Quantum bond vibrations in a C₁₅H₁₁⁻ skeleton with one five-membered ring and two six-membered rings

In a Su–Schrieffer–Heeger model without Coulomb terms, 16 π electrons in all, each of spin ½, move on 15 carbon atoms, bonded along 1–2–3–4–5–6–1, 3–10–9–8–7–4, 8–11–12–13–14–15–11. The one-electron matrix h has −t on each of the 17 bonds, and each t is the coordinate of its own untruncated oscillator, with the potential (t − 1)²/κ and the quantum ω. In units of an unstrained bond's hopping, κ = 0.8 and ω = 0.1. Enclose the ground energy E, counted from the free oscillators' zero-point energy.

Bounds are rounded outwards (lower ones down, upper ones up), and both terms of a bond's energy are rounded so as to lower it. The tables' gaps come from the printed numbers.

At t = 1, det(x + h) = (x² − x − 1)(x² + x − 1)(x¹¹ − 14x⁹ + 70x⁷ − 2x⁶ − 154x⁵ + 16x⁴ + 151x³ − 32x² − 53x + 18). The occupied Hückel levels are −2.387, −2.113, −1.618, −1.316, −1.108, −0.704, −0.618, −0.415, which before rounding give −20.559. A Lewis structure that doubles 2–3, 4–7, 5–6, 8–11, 9–10, 12–13, 14–15, at t = 1.8, gives E ≤ −7·2.8 = −19.6.

At any geometry the electrons' energy is at least −tr|X| + μ, with X = h − μ, and tr|X| ≤ tr(A + XA⁻¹X)/2 for every matrix A > 0. That is quadratic in the t's, so H lies above a set of softened harmonic oscillators. For μ = 0 and a diagonal A, each atom adds −A/2. A bond gains −ct², with c the mean of 1/A on its two atoms, and its ground energy is −c/(1 − κc) + (ω/2)(√(1 − κc) − 1).
A = 2.3, as in McClelland's bound, gives E ≥ −15·1.15 − 17(0.6667 + 0.0097) = −28.7488. Better, take A = 2.2 on the eleven atoms with two bonds and 2.6 on the four atoms with three bonds:
seven bonds of type 2–2: c = 5/11, 1 − κc = 7/11, energy −0.7143 − 0.0102
eight bonds of type 2–3: c = 60/143, 1 − κc = 95/143, energy −0.6316 − 0.0093
two bonds of type 3–3: c = 5/13, 1 − κc = 9/13, energy −0.5556 − 0.0084
So E ≥ −(11·2.2 + 4·2.6)/2 − 7·0.7245 − 8·0.6409 − 2·0.564 = −28.6267.

From above, relaxing the bonds to t = 1 + κp, with p the bond order, moves the levels to −3.49, −3.12, −2.47, −1.97, −1.58, −1.13, −0.96, −0.66, at an elastic cost of 5.114. From the unrounded levels, that determinant gives E ≤ −25.652, and mixing in states with one phonon and one electron–hole pair gives E ≤ −25.709 (40 ms). The unrounded levels' HOMO–LUMO gap goes from 1.033 to 1.691. The tables give upper minus lower bound relative to the upper bound's gain over Hückel, here 5.150. The choice A = |X|, with μ at the Fermi level, makes the inequality exact at one geometry. At the relaxed one its diagonal is 2.02, 1.97, 2.30, 2.33, 1.97, 2.03, 1.90, 2.29, 1.99, 1.98, 2.25, 1.96, 2.00, 2.00, 1.96. The first two rows are worked above, and each later bound is a separate certificate with a full matrix A.
A | E ≥ | gap
a number | −28.7488 | 59%
by number of bonds | −28.6267 | 57%
|X| with every t ≈ 1.48 | −25.985 | 5.4%
|X| at the relaxed geometry | −25.890 | 3.5%
optimized (70 ms) | −25.887 | 3.5%

At the relaxed geometry the comparison potential touches the true one and is convex, so for classical nuclei that geometry is the global minimum (to 10⁻⁶ in energy). The optimized A leaves frequencies of 0.64 to 0.83 times ω. Against the determinant it loses 0.235, 0.97% of that in the potential's minimum and 99.03% in zero-point energy, while the phonon admixture gains 0.057. Uncertified:
bonds | Hückel p | relaxed t | mean t in the lower bound
1–2, 5–6 | 0.72 | 1.60 | 1.59
1–6 | 0.60 | 1.45 | 1.45
2–3 | 0.56 | 1.43 | 1.43
3–4 | 0.51 | 1.44 | 1.43
3–10, 4–5, 8–9 | 0.55 | 1.42 | 1.42
4–7 | 0.57 | 1.44 | 1.44
7–8 | 0.66 | 1.56 | 1.55
8–11 | 0.39 | 1.27 | 1.28
9–10 | 0.74 | 1.61 | 1.61
11–12, 11–15 | 0.59 | 1.48 | 1.47
12–13, 14–15 | 0.67 | 1.54 | 1.53
13–14 | 0.63 | 1.50 | 1.49

one change | range of relaxed t | E ≥, relaxed A | E ≥, optimized A | E ≤ | gap
ω = 0.03 | as above | −25.724 | −25.724 | −25.670 | 1.1%
ω = 0.3 | as above | −26.362 | −26.340 | −25.808 | 10%
ω = 0.5 | as above | −26.834 | −26.779 | −25.893 | 17%
ω = 1 | as above | −28.014 | −27.823 | −26.067 | 32%
κ = 0.1 | 1.04 to 1.07 | −21.231 | −21.231 | −21.203 | 4.3%
κ = 0.2 | 1.08 to 1.15 | −21.901 | −21.900 | −21.847 | 4.1%
κ = 0.3 | 1.11 to 1.22 | −22.568 | −22.568 | −22.491 | 4.0%
κ = 1.2 | 1.39 to 1.94 | −28.536 | −28.531 | −28.286 | 3.2%
κ = 1.5 | 1.46 to 2.19 | −30.520 | −30.514 | −30.223 | 3.0%